Bottom of the lowest band, from local energies, in a monoclinic lattice with space group P2/c

A particle in the infinite continuum has H = −∇² + V, where

V = −0.5 C₁ − 0.8 C₂ + 0.6 C₃
C₁ = cos x
C₂ = cos y
C₃ = sin(x − z) sin y

The coordinates are the phases bᵢ·r of the cell's reciprocal basis, so ∇² = ∂x² + 0.5∂x∂z + 1.25∂y² + 1.5∂z², with energies in units of ħ²b₁²/2m. Reciprocal vectors G = (h, j, l) have integer entries, and |G|² = h² + 0.5hl + 1.25j² + 1.5l². Bound the least energy E₀, which is measured from V's mean.

Bounds are rounded outwards (lower ones down, upper ones up). Percentages come from the printed numbers.

Term by term V ≥ −(0.5×1 + 0.8×1 + 0.6×1) = −1.9, and subdividing the cell proves V ≥ v = −1.51. To improve on E₀ ≥ −1.51, write H = (∇ + ∇S)†·(∇ + ∇S) + ε, with S real and periodic. Here ε = V + ∇²S − |∇S|² is the local energy of exp(−S). The first term is nonnegative and annihilates exp(−S), so min ε ≤ E₀ ≤ max ε (Barta).

Build S from C₁, C₂ and C₃. Each symmetrized wave C below has −∇²C = tC, so its coefficient in ∇Cᵢ·∇Cⱼ is that in CᵢCⱼ times (tᵢ + tⱼ − t)/2.

wave | t | size at most
C₁ | 1 | 1
C₂ | 1.25 | 1
C₃ | 3.25 | 1
C₄ = cos x cos y | 2.25 | 1
C₅ = sin y sin z | 2.75 | 1
C₆ = cos 2x | 4 | 1
C₇ = cos 2y | 5 | 1
C₈ = sin(2x − z) sin y | 5.75 | 1
C₉ = sin(x − z) sin 2y | 7 | 1
C₁₀ = cos(2x − 2z) | 8 | 1
C₁₁ = cos(2x − 2z) cos 2y | 13 | 1

C₁² = 1/2 + (1/2) C₆, so |∇C₁|² = 1/2 − (1/2) C₆
C₁C₂ = C₄, so ∇C₁·∇C₂ = 0
C₁C₃ = −(1/2) C₅ + (1/2) C₈, so ∇C₁·∇C₃ = −(3/8) C₅ − (3/8) C₈
C₂² = 1/2 + (1/2) C₇, so |∇C₂|² = 5/8 − (5/8) C₇
C₂C₃ = (1/2) C₉, so ∇C₂·∇C₃ = −(5/8) C₉
C₃² = 1/4 − (1/4) C₇ − (1/4) C₁₀ + (1/4) C₁₁, so |∇C₃|² = 13/16 − (3/16) C₇ + (3/16) C₁₀ − (13/16) C₁₁

For S = s₁C₁ + s₂C₂ + s₃C₃, ε has mean −0.5 s₁² − 0.625 s₂² − 0.8125 s₃², and its terms include C₁ times −0.5 − s₁, C₂ times −0.8 − 1.25 s₂ and C₃ times 0.6 − 3.25 s₃.

The coefficients −0.5, −0.64 and 12/65 would make ∇²S cancel V. Tuned for a term-by-term estimate, S = −0.37 C₁ − 0.41 C₂ + 0.18 C₃ gives
ε = −0.1998375 − 0.13 C₁ − 0.2875 C₂ + 0.015 C₃ − 0.04995 C₅ + 0.06845 C₆ + 0.1111375 C₇ − 0.04995 C₈ − 0.09225 C₉ − 0.006075 C₁₀ + 0.026325 C₁₁.
The waves add up to at most 0.8367 in size, so E₀ ≥ −1.037.

Tuned for the true minimum, S = −0.33 C₁ − 0.39 C₂ + 0.15 C₃ gives
ε = −0.16779375 − 0.17 C₁ − 0.3125 C₂ + 0.1125 C₃ − 0.037125 C₅ + 0.05445 C₆ + 0.09928125 C₇ − 0.037125 C₈ − 0.073125 C₉ − 0.00421875 C₁₀ + 0.01828125 C₁₁.
Subdivision proves −0.562 ≤ ε ≤ 0.51 everywhere.

Since min ε is concave in S, it can be maximized numerically, and then proved by subdivision. The listed waves join S in order of their terms' sizes in the last ε above. The shortfall is measured from the upper end of −0.35930 ≤ E₀ ≤ −0.35929, which Ritz's method and a Schur complement give in 517 fully symmetric functions (the ground state is positive, so it has that symmetry).

waves in S | rounded coefficients of C₁, C₂, C₃ | E₀ ≥ | relative shortfall | time
C₁, C₂ and C₃ | −0.33, −0.39, 0.15 | −0.562 | 56% | 0.1 s
+ C₇, C₉ | −0.35, −0.50, 0.16 | −0.494 | 37% | 0.1 s
+ C₅, C₆, C₈ | −0.44, −0.52, 0.17 | −0.421 | 17% | 0.2 s
+ C₄, C₁₀, C₁₁ | −0.44, −0.52, 0.17 | −0.403 | 12% | 1.0 s
+ 11 more from the previous row's ε | −0.46, −0.56, 0.18 | −0.373 | 3.8% | 0.8 s
+ 22 more from the previous row's ε | −0.47, −0.58, 0.18 | −0.3616 | 0.64% | 1.6 s

The dual of the first row minimizes the energy over densities subject only to the uncertainty relation ⟨−∇²⟩ ≥ (1/4) ⟨C₁⟩²/⟨1/2 − (1/2) C₆⟩ and those for other mixtures of C₁, C₂ and C₃. These means are uncertified:

mean of | relaxed density | ground state
C₁ | 0.58 | 0.42
C₂ | 0.53 | 0.48
C₃ | −0.20 | −0.08
−∇² | 0.27 | 0.28

Second-order perturbation theory gives −0.5²×(1/2)/1 − 0.8²×(1/2)/1.25 − 0.6²×(1/4)/3.25 ≈ −0.4087, which is provably too low, by about 14% of |E₀|.